Interpolating in the repulsion: masses 1.1, 1 and ∞ and charges −1, −0.9 and 1.1

In the 3D continuum (ħ = 1), three particles with masses 1.1, 1 and ∞ and charges −1, −0.9 and 1.1 have
H = 5p₁²/11 + p₂²/2 + 0.9/r₁₂ − 1.1/r₁₃ − 0.99/r₂₃.
E is the bottom of the spectrum, with particle 3 fixed.

Final and intermediate bounds are rounded outwards (lower ones down, upper ones up), with their coefficients rounded in the safe direction. Gaps come from the printed bounds.

1. Bazley's bound. Without 0.9/r₁₂ the ground state is exp(−1.21r₁₃ − 0.99r₂₃), at −0.6655 − 0.49005 = −1.15555, and the next level is 0.3675375 higher. That alone gives E ≥ −1.1556. The bare ground state has ⟨r₁₂⟩ = 3/2.42 + 3/1.98 − (3·1.21² + 7·1.21·0.99 + 3·0.99²)/(2·2.2³) ≤ 2.017, so by Cauchy–Schwarz 0.9/r₁₂ is at least 0.9/2.017 times its projector. That lifts this one state and leaves the next level where it is.
E ≥ −1.15555 + min(0.9/2.017, 0.3675375) ≥ −0.7881. Let E(c) be the energy with c/r₁₂ as the repulsion. The same value −0.7880125 already bounds E(0.742), since 0.3675375·2.017 ≤ 0.742, so the rest of the repulsion has gone unused.

2. A coupling at which nothing binds. Below the threshold, the deeper atom's energy, E(c) would be an eigenvalue (HVZ theorem), with an eigenfunction ψ. Following Lieb, take the inner product of its equation with r₁₃ψ. The p₁² term is positive by Hardy's inequality, particle 2's atom minus E(c) is positive, and particle 1's attraction gives minus its coupling. Adding the same for r₂₃ψ, c⟨(r₁₃ + r₂₃)/r₁₂⟩ is less than the sum of the attractive couplings, and it is at least c by the triangle inequality. At c = 1.1 + 0.99 = 2.09 no eigenvalue can lie below the threshold, so E(2.09) = −0.6655.

3. Chords. E(c) is an infimum of linear functions, so it lies above its chords. More is true: after the best dilation a state has √(−⟨H⟩) = (net attraction)/(2√(kinetic energy)), which is linear in c, so their supremum √(−E) is convex and lies below its chords.
On the chord from c = 0 to 2.09, E = E(0.9) gives the far end the weight 0.9/2.09 = 90/209:
E ≥ −(119/209)·1.15555 − (90/209)·0.6655 ≥ −0.9446,
E ≥ −((119/209)·√1.15555 + (90/209)·√0.6655)² ≥ −0.9281.
On the chord from c = 0.742 to 2.09, E = E(0.9) gives the far end the weight (0.9 − 0.742)/(2.09 − 0.742) = 79/674:
E ≥ −(595/674)·0.7880125 − (79/674)·0.6655 ≥ −0.7737,
E ≥ −((595/674)·√0.7880125 + (79/674)·√0.6655)² ≥ −0.7732.

4. A trial state. Any state's mean energy bounds E from above. Put r₁₂ = x + y, r₁₃ = x + z, r₂₃ = y + z, with volume r₁₂r₁₃r₂₃ dx dy dz. For the weight exp(−αx − βy − γz), let Π = αβγ. In units of 1/Π³, the overlap (the integral of 1) is 2(α + β + γ)(αβ + αγ + βγ) − 4Π, and the integral of 1/r₁₂ is 2α²β² + (α + β + γ)Π. By parts, ψ = e^(−F) has ⟨p²⟩ = ⟨∇²F⟩/2. Between two exponentials with exponents a, b and a′, b′ at a particle, its p² gives (a + b)(a′ + b′) − (ab′ + a′b)(1 − cos θ), with θ the angle there, and the integral of 1 − cos θ₁ is 4α²(β + γ). Take ψ = φ + χ/2, with φ = exp(3r₁₂ − 9r₁₃ − 9r₂₃) and χ = exp(−10r₁₃ − 2r₂₃).
φ² has (α, β, γ) = (12, 12, 36), Π = 5184 and overlap 2·60·1008 − 4·5184 = 100224. 1/r₁₂ gives 2·144² + 311040 = 352512, 1/r₁₃ gives 2·432² + 311040 = 684288 and 1/r₂₃ gives 2·432² + 311040 = 684288.
Then p₁² gives −3·352512 + 9·684288 = 5101056 and p₂² gives −3·352512 + 9·684288 = 5101056. The kinetic energy is (5/11)·5101056 + (1/2)·5101056 = 53561088/11 and the net attraction is −0.9·352512 + 1.1·684288 + 0.99·684288 = 1112901.12.
φχ has (α, β, γ) = (16, 8, 30), Π = 3840 and overlap 2·54·848 − 4·3840 = 76224. 1/r₁₂ gives 2·128² + 207360 = 240128, 1/r₁₃ gives 2·480² + 207360 = 668160 and 1/r₂₃ gives 2·240² + 207360 = 322560. The three 1 − cos θ give 38912, 11776 and 86400.
Then p₁² gives 60·76224 + 30·38912 = 5740800 and p₂² gives 12·76224 + 6·11776 = 985344. The kinetic energy is (5/11)·5740800 + (1/2)·985344 = 34123392/11 and the net attraction is −0.9·240128 + 1.1·668160 + 0.99·322560 = 838195.2.
χ² has (α, β, γ) = (20, 4, 24), Π = 1920 and overlap 2·48·656 − 4·1920 = 55296. 1/r₁₂ gives 2·80² + 92160 = 104960, 1/r₁₃ gives 2·480² + 92160 = 552960 and 1/r₂₃ gives 2·96² + 92160 = 110592.
Then p₁² gives 10·552960 = 5529600 and p₂² gives 2·110592 = 221184. The kinetic energy is (5/11)·5529600 + (1/2)·221184 = 28864512/11 and the net attraction is −0.9·104960 + 1.1·552960 + 0.99·110592 = 623278.08.
Relative to φ², the other two have the weights (27/20)³ = 2.460375 and (1/4)·(27/10)³ = 4.92075. The sums are about 559861 for the norm, 25413900 for the kinetic energy and 6242170 for the attraction.
Multiplying the exponents by λ gives ⟨H⟩ ≤ 45.394λ² − 11.149λ. At λ ≈ 0.1228, E ≤ −11.149²/(4·45.394) ≤ −0.6845.

Result: −0.7732 ≤ E ≤ −0.6845. Relative to the threshold's magnitude, 0.6655, the gaps are 70.8% (no repulsion), 15.6% (Bazley), 39.1% (chord from 0), 36.6% (its square-root form), 13.4% (chord from 0.742) and 13.3% (square-root chord from 0.742). A large basis gives −0.6872 (uncertified), 0.086 above the lower bound and 0.0027 below the upper. The last particle's binding energy is between 0.019 and 0.1077.

Second case. Three particles with masses 1.1, 1 and ∞ and charges −1, −0.8 and 1.1 have
H = 5p₁²/11 + p₂²/2 + 0.8/r₁₂ − 1.1/r₁₃ − 0.88/r₂₃.

1. Bazley's bound. Without 0.8/r₁₂ the ground state is exp(−1.21r₁₃ − 0.88r₂₃), at −0.6655 − 0.3872 = −1.0527, and the next level is 0.2904 higher. That alone gives E ≥ −1.0527. The bare ground state has ⟨r₁₂⟩ = 3/2.42 + 3/1.76 − (3·1.21² + 7·1.21·0.88 + 3·0.88²)/(2·2.09³) ≤ 2.169, so by Cauchy–Schwarz 0.8/r₁₂ is at least 0.8/2.169 times its projector.
E ≥ −1.0527 + min(0.8/2.169, 0.2904) = −0.7623. The same value −0.7623 already bounds E(0.630), since 0.2904·2.169 ≤ 0.630, so the rest of the repulsion has gone unused.

2. A coupling at which nothing binds. At c = 1.1 + 0.88 = 1.98 no eigenvalue can lie below the threshold, so E(1.98) = −0.6655.

3. Chords.
On the chord from c = 0 to 1.98, E = E(0.8) gives the far end the weight 0.8/1.98 = 40/99:
E ≥ −(59/99)·1.0527 − (40/99)·0.6655 ≥ −0.8963,
E ≥ −((59/99)·√1.0527 + (40/99)·√0.6655)² ≥ −0.8857.
On the chord from c = 0.630 to 1.98, E = E(0.8) gives the far end the weight (0.8 − 0.630)/(1.98 − 0.630) = 17/135:
E ≥ −(118/135)·0.7623 − (17/135)·0.6655 ≥ −0.7502,
E ≥ −((118/135)·√0.7623 + (17/135)·√0.6655)² ≥ −0.7498.

4. A trial state. Take ψ = φ + 2χ/3, with φ = exp(2r₁₂ − 6r₁₃ − 6r₂₃) and χ = exp(−6r₁₃ − r₂₃).
φ² has (α, β, γ) = (8, 8, 24), Π = 1536 and overlap 2·40·448 − 4·1536 = 29696. 1/r₁₂ gives 2·64² + 61440 = 69632, 1/r₁₃ gives 2·192² + 61440 = 135168 and 1/r₂₃ gives 2·192² + 61440 = 135168.
Then p₁² gives −2·69632 + 6·135168 = 671744 and p₂² gives −2·69632 + 6·135168 = 671744. The kinetic energy is (5/11)·671744 + (1/2)·671744 = 7053312/11 and the net attraction is −0.8·69632 + 1.1·135168 + 0.88·135168 = 211927.04.
φχ has (α, β, γ) = (10, 5, 19), Π = 950 and overlap 2·34·335 − 4·950 = 18980. 1/r₁₂ gives 2·50² + 32300 = 37300, 1/r₁₃ gives 2·190² + 32300 = 104500 and 1/r₂₃ gives 2·95² + 32300 = 50350. The three 1 − cos θ give 9600, 2900 and 21660.
Then p₁² gives 24·18980 + 12·9600 = 570720 and p₂² gives 4·18980 + 2·2900 = 81720. The kinetic energy is (5/11)·570720 + (1/2)·81720 = 3303060/11 and the net attraction is −0.8·37300 + 1.1·104500 + 0.88·50350 = 129418.
χ² has (α, β, γ) = (12, 2, 14), Π = 336 and overlap 2·28·220 − 4·336 = 10976. 1/r₁₂ gives 2·24² + 9408 = 10560, 1/r₁₃ gives 2·168² + 9408 = 65856 and 1/r₂₃ gives 2·28² + 9408 = 10976.
Then p₁² gives 6·65856 = 395136 and p₂² gives 10976. The kinetic energy is (5/11)·395136 + (1/2)·10976 = 2036048/11 and the net attraction is −0.8·10560 + 1.1·65856 + 0.88·10976 = 73652.48.
Relative to φ², the other two have the weights (4/3)·(768/475)³ ≈ 5.635618 and (4/9)·(32/7)³ ≈ 42.45935. The sums are about 602694 for the norm, 10192500 for the kinetic energy and 4068510 for the attraction.
Multiplying the exponents by λ gives ⟨H⟩ ≤ 16.912λ² − 6.7505λ. At λ ≈ 0.1996, E ≤ −6.7505²/(4·16.912) ≤ −0.6736.

Result: −0.7498 ≤ E ≤ −0.6736. Relative to the threshold's magnitude, 0.6655, the gaps are 57.0% (no repulsion), 13.3% (Bazley), 33.5% (chord from 0), 31.9% (its square-root form), 11.5% (chord from 0.630) and 11.5% (square-root chord from 0.630). A large basis gives −0.6751 (uncertified). The last particle's binding energy is between 0.0081 and 0.0843.